Covering a molecule with small reduced density matrices: 8 electrons in 8 orbitals of NiF⁻

NiF⁻. It lies along z. We keep 8 electrons in 8 localized ROHF/def2-SVP orbitals of the triplet, and freeze the other 30. Filled in the mean field: 1 = dyz(Ni), 2 = dxz(Ni), 3 = dxy(Ni). Half filled: 4 = s(Ni), 5 = dz²(Ni). Empty: 6 = outer s(Ni), 7 = outer dxz(Ni), 8 = outer dyz(Ni). Outer orbitals lie beyond the valence shells.

H = Σ h_pq E_pq + ½ Σ (pq|rs)(E_pq E_rs − δ_qr E_ps), where E_pq = a_p†a_q + b_p†b_q, and a and b annihilate up and down electrons. Our bounds are for this finite model, defined by these rounded integrals, with h_pq = h_qp, (pq|rs) = (qp|rs) = (rs|pq) and all others zero. Repulsion integrals under 8 were replaced by their mean field. All energies are in millihartree.
h11 = −5809, h22 = −5809, h33 = −5702, h44 = −2071, h55 = −5677, h66 = −2149, h77 = −2920, h88 = −2920, h18 = 1330, h27 = 1330, h45 = 503, h46 = 847, h56 = 11
(11|11) = 969, (11|22) = 895, (11|33) = 890, (11|44) = 299, (11|55) = 895, (11|66) = 346, (11|77) = 624, (11|88) = 663, (22|22) = 969, (22|33) = 890, (22|44) = 299, (22|55) = 895, (22|66) = 346, (22|77) = 663, (22|88) = 624, (33|33) = 957, (33|44) = 297, (33|55) = 857, (33|66) = 339, (33|77) = 622, (33|88) = 622, (44|44) = 232, (44|55) = 298, (44|66) = 234, (44|77) = 293, (44|88) = 293, (55|55) = 923, (55|66) = 344, (55|77) = 624, (55|88) = 624, (66|66) = 251, (66|77) = 327, (66|88) = 327, (77|77) = 548, (77|88) = 503, (88|88) = 548
(12|12) = 37, (13|13) = 36, (15|15) = 25, (16|16) = 10, (17|17) = 13, (18|18) = 145, (23|23) = 36, (25|25) = 25, (26|26) = 10, (27|27) = 145, (28|28) = 13, (35|35) = 40, (37|37) = 14, (38|38) = 14, (45|45) = 16, (46|46) = 47, (47|47) = 26, (48|48) = 26, (56|56) = 14, (57|57) = 11, (58|58) = 11, (67|67) = 35, (68|68) = 35, (78|78) = 22
(11|18) = −247, (11|27) = −223, (11|45) = −78, (11|46) = −123, (22|18) = −223, (22|27) = −247, (22|45) = −78, (22|46) = −123, (33|18) = −220, (33|27) = −220, (33|45) = −76, (33|46) = −120, (44|46) = −56, (44|56) = −11, (55|18) = −223, (55|27) = −223, (55|45) = −79, (55|46) = −123, (66|18) = −15, (66|27) = −15, (66|45) = −8, (66|46) = −68, (66|56) = −17, (77|18) = −103, (77|27) = −103, (77|45) = −40, (77|46) = −115, (77|56) = −13, (88|18) = −103, (88|27) = −103, (88|45) = −40, (88|46) = −115, (88|56) = −13
(12|17) = −12, (12|28) = −12, (12|35) = −19, (12|78) = 20, (13|25) = 9, (13|38) = −12, (13|47) = 9, (13|67) = −12, (14|48) = 8, (14|68) = −9, (15|23) = 9, (15|58) = −9, (15|68) = −8, (16|48) = −11, (16|68) = 13, (17|28) = 13, (18|27) = 119, (18|45) = 30, (18|46) = 8, (18|56) = −11, (23|37) = −12, (23|48) = 9, (23|68) = −12, (24|47) = 8, (24|67) = −9, (25|57) = −9, (25|67) = −8, (26|47) = −11, (26|67) = 13, (27|45) = 30, (27|46) = 8, (27|56) = −11, (35|78) = −11, (45|56) = −9, (46|56) = 11, (47|67) = −29, (48|68) = −29

We want to raise a lower bound on the energy E of the lowest triplet by treating small clusters of orbitals exactly. Which clusters should they be, and how much does it matter that they agree where they overlap? The variational 2-RDM (two-electron reduced density matrix) lower bound, or bootstrap, is a semidefinite program. Its unknowns are the one- and two-body moments (expectation values), and it minimizes ⟨H⟩ under conditions that the true state meets. The moments that it finds, the minimizer, need not be those of any state. They can be taken real, and averaged over spin rotations and the changes of orbitals' signs that leave H unchanged. For an open shell, averaging over rotations makes the program smaller but the bound weaker. We start with the sum rules ⟨N⟩ = 8, ⟨E_pq N⟩ = 8⟨E_pq⟩ and ⟨S²⟩ = 2, and with ⟨O†O⟩ ≥ 0 for every O that removes two electrons (the P condition), adds two (Q) or moves one (G). At each step we try several further conditions, and keep the cheapest that gains at least three quarters as much as the best.

For orbital 1, say, α1 = a1†a1, β1 = b1†b1, α1′ = 1 − α1, n1 = E11, m1 = 2 − n1, q1 = n1 − 1, S1 is its spin, and z1, s1 and d1 project on zero, single and double occupation. A configuration lists the number of electrons in each orbital. The upper bound comes from a truncated configuration-interaction (CI) trial state, here CISDT (up to three electrons moved from 22121000), at −21812.563. Its main configurations, with their weights rounded down, are 22121000 80.6%, 22112000 9.3%, 22111100 6.2%, 21121010 1.3%, 12121001 1.3%, 22101200 0.31%. We build several such states with the help of full CI, which is affordable here, and pick one with a small error. Full CI also guides the search, by showing how much is left to gain. Numbers are computed in floating point unless they are called proved. Proved bounds are rounded outwards. Unproved energies and gains can be off by 1 in their last digit, as we round them so that they add up. Working uses the printed numbers, an expectation value given without working uses the unrounded moments, and a 0 may be a small number rounded.

Step 1. P, Q and G give −21826.825, which leaves a gap of 14.262. We show a few of the moments, rounded, in units of 10⁻⁴. We mostly pick ones that differ a lot from the trial state's, or that a test below depends on.
moment | meaning | trial state | minimizer
d6 | outer s(Ni) doubly occupied | 35 | 77
d8 | outer dyz(Ni) doubly occupied | 13 | 56
q3 | excess electrons in dxy(Ni) | 3 | 494
s3 | dxy(Ni) singly occupied | 9997 | 9505
m4n6 | holes in s(Ni) times electrons in outer s(Ni) | 783 | 1191
S1·S8 | spin correlation of dyz(Ni) and outer dyz(Ni) | −120 | −115
E81² | a pair from dyz(Ni) to outer dyz(Ni) | −601 | −954
Against the trial state, the minimizer changes the terms of H that move no electrons by +5.56. Among the others, it saves most on moving a pair from dyz(Ni) to outer dyz(Ni) (−5.11), then a pair from dxz(Ni) to outer dxz(Ni) (−5.11), then two electrons from dyz(Ni) and dxz(Ni) to outer dxz(Ni) and outer dyz(Ni) (−3.75).

Erdahl's T1 condition is ⟨O†O + OO†⟩ ≥ 0 for any sum O of products of three annihilators. The three-body terms cancel. T2 is like T1, but for products of a creator followed by two annihilators. The negative eigenvalues of the whole T1 matrix, over spin orbitals, add up to −1538 in those units, with most weight on products of the orbitals 346 (14%), 446 (11%), 447 (5%) and 448 (5%). Those of T2 add up to −5715, led by 7†27 (3%), 8†18 (3%), 6†46 (3%) and 6†56 (3%).

To find the numbered tests, we scan thousands of simple inequalities at the minimizer, and pick a few that it breaks, favouring short ones with a large estimated gain.

(1) X = α1′ + β8 − α8 takes integer values, so X(X − 1) ≥ 0.
⟨½X(X − 1)⟩ = ⟨α8 − α1′α8 + α1′β8 − α8β8⟩ = 111 − 111 + 35 − 56 = −21, which is impossible. The trial state gives 3.

(2) X = m4 − n6, or 2 less the electrons in s(Ni) and outer s(Ni), takes integer values, so X² ≥ X.
⟨X⟩ = ⟨m4 − n6⟩ = 2277 − 956 = 1321
⟨X²⟩ = ⟨m4 + n6 + 2 z4 + 2 d6 − 2 m4n6⟩ = 2277 + 956 + 2(109) + 2(77) − 2(1191) = 1223
⟨½X(X − 1)⟩ = ½(1223) − ½(1321) = −49, which is impossible. The trial state gives 12.7.

We can ask that a few orbitals have a positive reduced density matrix, with only the electron numbers and spins that the other orbitals can complete. Its higher moments are new unknowns, shared with any other condition on those orbitals.
A condition's cost is its number of Lagrange multipliers: one for an equation or inequality, and r(r + 1)/2 for each spin block with r rows, which makes 6304 for P, Q and G. Its least eigenvalue is that of its matrix at the current minimizer, in the moments' units, with a row for each distinct product of operators. Its gain is the rise in the bound when we add it and solve again. A density matrix has a row for each allowed state. Higher moments are chosen to make the least eigenvalue as large as possible, even where kept conditions share them.
We rank the small sets of orbitals by an estimate of their gain, and try the leading ones and a few others.
condition | cost | least eigenvalue | gain
density matrix of {1,8} | 15 | −5.5 | 0.661
density matrix of {4,6} | 15 | −6.2 | 0.100
density matrix of {1,3,8} | 105 | −1.8 | 0.958
density matrix of {1,5,8} | 105 | −1.7 | 0.861
density matrix of {1,6,8} | 105 | −1.6 | 0.992
density matrix of {2,7,8} | 105 | −1.4 | 0.965
We keep the density matrix of {1,6,8}, and the gap falls to 13.270.

T2′ extends T2 by letting each of its two squares add its own single annihilators, on any of the same orbitals, to O. Braces limit O to some orbitals. Doublet or quartet limits O to that spin. Occupation probabilities are only the diagonal of a density matrix: each pattern of up and down electrons on the orbitals gets a nonnegative probability. Three-positivity is ⟨O†O⟩ ≥ 0 for every O with terms of degree one and three, with the three-body moments as new unknowns.
How much of that density matrix was needed? Each of these follows from it, and is tried in its place.
condition | cost | least eigenvalue | gain | part of its gain
occupation probabilities of {1,6,8} | 36 | −1.3 | 0.617 | 62%
T1 on {1,6,8} | 37 | −9.4 | 0.065 | 7%
quartet T2 on {1,6,8} | 45 | −24 | 0.595 | 60%
density matrices of {1,6}, {1,8} and {6,8} | 45 | −5.5 | 0.661 | 67%
T2′ on {1,6,8} | 606 | −24 | 0.605 | 61%
T1 on {1,6,8} plus T2′ on {1,6,8} | 643 | – | 0.809 | 82%
three-positivity on {1,6,8} | 1094 | −14 | 0.900 | 91%

Step 2.
moment | meaning | trial state | minimizer
d7 | outer dxz(Ni) doubly occupied | 13 | 54
q3 | excess electrons in dxy(Ni) | 3 | 500
s3 | dxy(Ni) singly occupied | 9997 | 9500
S2·S7 | spin correlation of dxz(Ni) and outer dxz(Ni) | −120 | −119
E81E72 | electrons from dyz(Ni) to outer dyz(Ni) and from dxz(Ni) to outer dxz(Ni) | −831 | −1042

(3) The spin of dxz(Ni) can couple to outer dxz(Ni) only while that holds one electron, and S2·S7 is −¾ in a singlet and ¼ in a triplet. So S2·S7 ≥ −¾ s7.
⟨¾ s7 + S2·S7⟩ = ¾(115) + (−119) ≈ −33, which is impossible. The trial state gives 4.6.

An independent density matrix keeps its higher moments to itself, which matters only if it has two or more orbitals in common with another.
condition | cost | least eigenvalue | gain if independent | gain
density matrix of {2,7} | 15 | −5.6 | – | 0.784
density matrix of {1,3,8} | 105 | −0.84 | 0.217 | 0.219
density matrix of {2,3,7} | 105 | −1.9 | – | 1.087
density matrix of {2,5,7} | 105 | −1.8 | – | 0.975
density matrix of {2,6,7} | 105 | −1.7 | – | 1.164
density matrix of {2,6,8} | 105 | 0.60 | 0.000 | 0.000
density matrix of {2,7,8} | 105 | −1.4 | – | 0.982
We keep the density matrix of {2,6,7}, and the gap falls to 12.106.

Step 3.
moment | meaning | trial state | minimizer
q3 | excess electrons in dxy(Ni) | 3 | 493
s3 | dxy(Ni) singly occupied | 9997 | 9506
z4 | s(Ni) empty | 42 | 77
m4n6 | holes in s(Ni) times electrons in outer s(Ni) | 783 | 1192
E81E72 | electrons from dyz(Ni) to outer dyz(Ni) and from dxz(Ni) to outer dxz(Ni) | −831 | −1024

The negative eigenvalues of T1 add up to −1601, led by 346 (12%), 446 (11%), 447 (6%) and 448 (6%). Those of T2 add up to −5270, led by 6†46 (5%), 6†56 (4%), 7†18 (3%) and 8†27 (3%).

(4) X = α4′ + β4′ − α6 takes integer values, so X(X − 1) ≥ 0.
⟨½X(X − 1)⟩ = ⟨α6 + α4′β4′ − α4′α6 − β4′α6⟩ = 474 + 77 − 456 − 140 = −45, which is impossible. The trial state gives 9.6.

condition | cost | least eigenvalue | gain if independent | gain
density matrix of {4,6} | 15 | −11 | – | 0.243
density matrix of {1,7,8} | 105 | −1.9 | 0.137 | 0.140
density matrix of {2,3,7} | 105 | −0.92 | 0.202 | 0.203
density matrix of {2,7,8} | 105 | −1.9 | 0.137 | 0.140
density matrix of {3,4,6} | 105 | −7.2 | – | 0.545
density matrix of {4,5,6} | 105 | −13 | – | 1.683
The last addition has cut the gain of the density matrix of {2,7,8} from 0.982 to 0.140. We keep the density matrix of {4,5,6}, and the gap falls to 10.423.

In one more step we solve with 4 conditions, but the one that we would keep narrows the gap by only 2%. We stop without it.

These three additions cost 315. Leaving out each addition in turn would lose 1.373, 1.373 and 1.683. For comparison, P, Q and G would leave 10.345 with all of T1 at a cost of 15792, or 1.976 with all of T2′ at a cost of 164856.

For the member of the multiplet with Sz = S, which S₊ annihilates, instead of the average over rotations, P, Q and G alone would cost 18200 and leave an energy gap of 5.989.

For the conditions that we kept, the Lagrange multipliers write H as a constant plus terms with nonnegative expectation values (a sum-of-squares certificate, too long to print). Rounding them and the trial state, checking in exact arithmetic and rounding the result outwards proves −21822.986 ≤ E ≤ −21812.562.
Evaluating the certificate in the trial state shows where the remaining gap is, rounded so as to add up: 2.380 in P, 1.667 in Q, 5.684 in G, 0.218 in the density matrix of {1,6,8}, 0.218 in the density matrix of {2,6,7} and 0.256 in the density matrix of {4,5,6}. Full CI gives −21812.862, so 0.299 of the gap is the trial state's own error.